A quantum dot of 15 unit cubes in three layers

Layer 1:
· A B ·
· C D ·
· E F ·

Layer 2:
· · · ·
G H I J
K L M ·

Layer 3:
· · · ·
· N O ·
· · · ·

Layers are stacked along z, with x to the right and y up the page. Bound the lowest eigenvalue λ of the continuum −∇² in the union of A to O, with ψ = 0 on its surface. Which shared faces matter most to the lower bound?

Bounds are rounded outwards (lower ones down, upper ones up). Gaps and losses come from the printed bounds.

Enlarging the dot lowers λ, so the enclosing 4×3×3 box gives λ ≥ π²(1/16 + 1/9 + 1/9) ≥ 2.810. The ball of the same volume 15, with a radius just under 1.5300, lies lower too (Faber–Krahn), so λ ≥ π²/1.5300² ≥ 4.216. Along a wall-to-wall chord of length ℓ, the kinetic energy is at least π²/ℓ² per unit probability. Summed over the axis-parallel chords through a point, 1/ℓ² is 1/16 + 1/9 + 1/4 = 61/144 in H and I; 1/9 + 1/9 + 1/4 = 17/36 in C and D; 1/9 + 1/4 + 1/4 = 11/18 in E, F, L and M; 1/16 + 1/4 + 1 = 21/16 in G; 1/9 + 1/4 + 1 = 49/36 in A, B, K, N and O; 1/16 + 1 + 1 = 33/16 in J. So λ ≥ 61π²/144 ≥ 4.180.

A plane section, which costs at least its own lowest level (certified separately), can replace two of the chords. Each cube then pays for its section and for the chord normal to it.

normal | sections and their lower bounds | a cheapest cube | λ ≥
x | ACEHLN, BDFIMO 4.47; GK 12.33; J 19.73 | H: 4.47 + π²/16 | 5.08
y | CDGHIJNO 3.02; EFKLM 4.69; AB 12.33 | C: 3.02 + π²/9 | 4.11
z | GHIJKLM 3.49; ABCDEF 3.56; NO 12.33 | H: 3.49 + π²/9 | 4.58

The inscribed 2×2×2 box CDEFHILM gives λ ≤ 3π²/4 ≤ 7.403. A better trial state mixes the normalized ground states of four boxes, each extended by zero: u₁ on CDEFHILM (2×2×2, level 7.403), u₂ on ABCDEF (2×3×1, level 13.44), u₃ on CDHINO (2×1×3, level 13.44) and u₄ on GHIKLM (3×2×1, level 13.44). Where they overlap, (∫uᵢuⱼ, ∫∇uᵢ·∇uⱼ) is (0.486, 2.94) for u₁u₂, u₁u₃ and u₁u₄; (0.256, 1.20) for u₂u₃; (0.348, 1.63) for u₃u₄. These are rounded to the safe side, and ψ = 10u₁ + u₂ + u₃ + u₄ has ∫ψ² ≥ 133.368 and ∫|∇ψ|² ≤ 962.68, so λ ≤ 7.219.

Hersch's method gives each shared face its own number p, and adds p∫ψ² over that face to the energy on one side and −p∫ψ² on the other, which changes nothing in total. Each cube then separates into intervals with these Robin coefficients at their ends (∞ at walls), and λ is at least the lowest cube's level. The table gives each interval's two coefficients and its ground state, with rounded constants and coordinates measured within the cube, and adds up the exact levels, each rounded down.

cube | x ends: ground state | y | z | level ≥
A | (∞, 0): sin(πx/2) | (−2.5, ∞): sinh(2.46(1−y)) | (∞, ∞): sin(πz) | 2.46 − 6.08 + 9.86 = 6.24
B | (0, ∞): cos(πx/2) | (−2.5, ∞): sinh(2.46(1−y)) | (∞, ∞): sin(πz) | 2.46 − 6.08 + 9.86 = 6.24
C | (∞, 0): sin(πx/2) | (0.1, 2.5): sin(1.20(1−y) + 0.45) | (∞, −0.1): sin(1.50z) | 2.46 + 1.45 + 2.26 = 6.17
D | (0, ∞): cos(πx/2) | (0.1, 2.5): sin(1.20(1−y) + 0.45) | (∞, −0.1): sin(1.50z) | 2.46 + 1.45 + 2.26 = 6.17
E | (∞, 0.2): sin(1.69x) | (∞, −0.1): sin(1.50y) | (∞, −0.6): sin(1.05z) | 2.85 + 2.26 + 1.10 = 6.21
F | (−0.2, ∞): sin(1.43(1−x)) | (∞, −0.1): sin(1.50y) | (∞, −0.2): sin(1.43z) | 2.05 + 2.26 + 2.05 = 6.36
G | (∞, −2.6): sinh(2.57x) | (0.3, ∞): sin(1.74(1−y)) | (∞, ∞): sin(πz) | −6.61 + 3.03 + 9.86 = 6.28
H | (2.6, 0.1): sin(1.22x + 0.44) | (0.5, ∞): sin(1.84(1−y)) | (0.1, 2.5): sin(1.20(1−z) + 0.45) | 1.47 + 3.37 + 1.45 = 6.29
I | (−0.1, 3.6): sin(1.17(1−x) + 0.31) | (0.6, ∞): sin(1.88(1−y)) | (0.1, 2.4): sin(1.19(1−z) + 0.46) | 1.37 + 3.53 + 1.42 = 6.32
J | (−3.6, ∞): sinh(3.59(1−x)) | (∞, ∞): sin(πy) | (∞, ∞): sin(πz) | −12.93 + 9.86 + 9.86 = 6.79
K | (∞, −2.3): sinh(2.25x) | (∞, −0.3): sin(1.35y) | (∞, ∞): sin(πz) | −5.06 + 1.82 + 9.86 = 6.62
L | (2.3, 0.1): sin(1.18x + 0.47) | (∞, −0.5): sin(1.17y) | (0.6, ∞): sin(1.88(1−z)) | 1.39 + 1.35 + 3.53 = 6.27
M | (−0.1, ∞): sin(1.50(1−x)) | (∞, −0.6): sin(1.05y) | (0.2, ∞): sin(1.69(1−z)) | 2.26 + 1.10 + 2.85 = 6.21
N | (∞, 0.2): sin(1.69x) | (∞, ∞): sin(πy) | (−2.5, ∞): sinh(2.46(1−z)) | 2.85 + 9.86 − 6.08 = 6.63
O | (−0.2, ∞): sin(1.43(1−x)) | (∞, ∞): sin(πy) | (−2.4, ∞): sinh(2.36(1−z)) | 2.05 + 9.86 − 5.56 = 6.35

Hence λ ≥ 6.17, set by C and D, which beats the planes' 5.08. Subdividing tightens this. Each row below uses the optimal p on its grid for the lower bound, and Rayleigh–Ritz with piecewise triquadratic functions for the upper one. Graded parts grow as 1:3:5 from both ends.

parts per side | numbers p | functions | lower | upper | gap/upper | time
1 | 22 | 47 | 6.27 | 6.80 | 7.8% | 20 ms
2 equal | 268 | 631 | 6.40 | 6.70 | 4.5% | 70 ms
4 equal | 2512 | 6287 | 6.52 | 6.67 | 2.2% | 0.6 s
4 graded | 2512 | 6287 | 6.562 | 6.656 | 1.4% | 0.6 s
6 graded | 8892 | 22727 | 6.602 | 6.651 | 0.74% | 6.0 s

The undivided cubes give 6.277 with optimal p. Here one face at a time is held at p = 0, a plain Neumann cut, and the others are re-optimized.

face | size of its best p | λ ≥ | loss
H–N | 2.56 | 5.995 | 0.282
I–J | 3.67 | 5.996 | 0.281
G–H | 2.60 | 5.998 | 0.279
I–O | 2.43 | 6.061 | 0.216
A–C | 2.51 | 6.101 | 0.176
K–L | 2.38 | 6.105 | 0.172
B–D | 2.48 | 6.110 | 0.167
I–M | 0.65 | 6.169 | 0.108
H–L | 0.44 | 6.208 | 0.069
E–L | 0.53 | 6.219 | 0.058
F–M | 0.25 | 6.268 | 0.009
C–H | 0.13 | 6.272 | 0.005
H–I | 0.11 | 6.274 | 0.003
D–F | 0.15 | 6.274 | 0.003

No other face costs more than the last row.